The total spin of the ground state of a Heisenberg magnet on a tree of five sites

Site i has spin sᵢ and spin vector Sᵢ (ħ = 1). How large can the total spin of a ground state be, and how much does a larger spin cost?
  (a) H = S₁·S₂ + S₂·S₃ + S₂·S₄ + S₄·S₅, with spin 1/2 on sites 1, 3, 4 and 5; 3/2 on site 2
  (b) H = S₁·S₂ + S₂·S₃ + S₂·S₄ + S₄·S₅, with spin 1/2 on sites 1, 2 and 3; 1 on sites 4 and 5
  (c) H = S₁·S₂ + S₂·S₃ + 4S₂·S₄ + 4S₄·S₅, with spin 1/2 on sites 1, 3, 4 and 5; 3/2 on site 2

Bounds are rounded outwards (lower ones down, upper ones up). Percentages come from the rounded numbers as printed.

(a) First take the state with
  S₁ + S₃ + S₄ (spin 3/2) and S₂ coupled to spin 0, with scalar product −15/4
  S₅ᶻ = 1/2
In a group of sites at its largest spin p, Sᵢ acts as sᵢ/p times the group's spin, and an inner bond gives sᵢsⱼ. A bond between separate factors of the state gives ⟨Sᵢᶻ⟩⟨Sⱼᶻ⟩. This gives ⟨H⟩ = −5/4 − 5/4 − 5/4 = −15/4 = −3.75.

If the spins of two groups of sites add up to p ≥ q, the scalar product of their spin vectors is at least −q(p + 1). Two groups of sites whose spins add up to p and q have, at total spin S, a scalar product of at least [S(S+1) − p(p+1) − q(q+1)]/2. When a block's field μ equals one of its allowed values of S, S(S+1)/2 − μS is least there. A multiplet of spin 3/2 or more has a member with Σᵢ Sᵢᶻ ≥ 3/2. On it, write H as the sum of the left sides in
  (3/5)(−S₅ᶻ) ≥ −3/10
  (3/5)[S₄·S₅ − (S₄ + S₅)ᶻ] ≥ (3/5)[(2 − 2·(3/4))/2 − 1] = −9/20
  (2/5)[S₂·(S₁ + S₃) − (3/2)(S₁ + S₂ + S₃)ᶻ] ≥ (2/5)[(15/4 − 15/4 − 2)/2 − 9/4] = −13/10
  (3/5)[S₂·(S₁ + S₃ + S₄) − (S₁ + S₂ + S₃ + S₄)ᶻ] ≥ (3/5)[(2 − 2·(15/4))/2 − 1] = −9/4
  (2/5)S₄·(S₂ + S₅) ≥ −(2/5)·(1/2)·3 = −3/5
  (6/5)Σᵢ Sᵢᶻ ≥ 9/5
The shared terms add up: −3/5 − 3/5 + 6/5 = 0 for S₅ᶻ, S₄ᶻ; 3/5 + 2/5 = 1 for S₄·S₅, S₂·S₄; 2/5 + 3/5 = 1 for S₁·S₂, S₂·S₃; −(2/5)·(3/2) − 3/5 + 6/5 = 0 for S₂ᶻ, S₁ᶻ, S₃ᶻ. So its energy is at least −31/10 = −3.1.

Every ground state therefore has spin 1/2, and reaching spin 3/2 costs at least −31/10 + 15/4 = 0.65. Numerically (uncertified) the two energies are −3.922 and −2.765, so that is 56% of the true cost.

(b) First take the state with
  S₁ + S₃ (spin 1) and S₂ coupled to spin 1/2 up, with scalar product −1 and ⟨S₁ᶻ⟩ = ⟨S₃ᶻ⟩ = 1/3, ⟨S₂ᶻ⟩ = −1/6
  the singlet S₄·S₅ = −2
The moments follow from a rule: if spins p and q are coupled to total spin S with Sᶻ = S, the first has the mean z component [S(S+1) + p(p+1) − q(q+1)]/(2S + 2). This gives ⟨H⟩ = −1/2 − 1/2 − 2 = −3.

A multiplet of spin 3/2 or more has a member with Σᵢ Sᵢᶻ ≥ 3/2. On it, write H as the sum of the left sides in
  (2/3)S₂·S₄ ≥ −(2/3)·(1/2)·2 = −2/3
  S₄·S₅ − (S₄ + S₅)ᶻ ≥ (2 − 2·2)/2 − 1 = −2
  (2/3)[S₂·(S₁ + S₃) − (3/2)(S₁ + S₂ + S₃)ᶻ] ≥ (2/3)[(15/4 − 3/4 − 2)/2 − 9/4] = −7/6
  (1/3)S₂·(S₁ + S₃ + S₄) ≥ −(1/3)·(1/2)·3 = −1/2
  Σᵢ Sᵢᶻ ≥ 3/2
Here 2/3 + 1/3 = 1 for S₂·S₄, S₁·S₂, S₂·S₃; −1 + 1 = 0 for S₄ᶻ, S₅ᶻ; −(2/3)·(3/2) + 1 = 0 for S₂ᶻ, S₁ᶻ, S₃ᶻ. So its energy is at least −17/6 ≥ −2.8334.

Every ground state therefore has spin 1/2, and reaching spin 3/2 costs at least −17/6 + 3 = 1/6 ≥ 0.1666. Numerically the two energies are −3.256 and −2.551, so that is 24% of the true cost.

(c) First take the state with
  S₁ + S₃ + S₄ (spin 3/2) and S₂ + S₅ (spin 2) coupled to spin 1/2 up, with scalar product −9/2 and ⟨S₁ᶻ⟩ = ⟨S₃ᶻ⟩ = ⟨S₄ᶻ⟩ = −1/6, ⟨S₂ᶻ⟩ = 3/4, ⟨S₅ᶻ⟩ = 1/4
This gives ⟨H⟩ = −9/8 − 9/8 + 4·(−9/8) + 4·(−3/8) = −33/4 = −8.25.

A multiplet of spin 3/2 or more has a member with Σᵢ Sᵢᶻ ≥ 3/2. On it, write H as the sum of the left sides in
  (3/5)(−S₅ᶻ) ≥ −3/10
  (3/5)[S₄·S₅ − (S₄ + S₅)ᶻ] ≥ (3/5)[(2 − 2·(3/4))/2 − 1] = −9/20
  (2/5)[S₂·(S₁ + S₃) − (3/2)(S₁ + S₂ + S₃)ᶻ] ≥ (2/5)[(15/4 − 15/4 − 2)/2 − 9/4] = −13/10
  (3/5)[S₂·(S₁ + S₃ + S₄) − (S₁ + S₂ + S₃ + S₄)ᶻ] ≥ (3/5)[(2 − 2·(15/4))/2 − 1] = −9/4
  (17/5)S₄·(S₂ + S₅) ≥ −(17/5)·(1/2)·3 = −51/10
  (6/5)Σᵢ Sᵢᶻ ≥ 9/5
Here −3/5 − 3/5 + 6/5 = 0 for S₅ᶻ, S₄ᶻ; 3/5 + 17/5 = 4 for S₄·S₅, S₂·S₄; 2/5 + 3/5 = 1 for S₁·S₂, S₂·S₃; −(2/5)·(3/2) − 3/5 + 6/5 = 0 for S₂ᶻ, S₁ᶻ, S₃ᶻ. So its energy is at least −38/5 = −7.6.

Every ground state therefore has spin 1/2, and reaching spin 3/2 costs at least −38/5 + 33/4 = 0.65. Numerically the two energies are −8.334 and −7.057, so that is 51% of the true cost.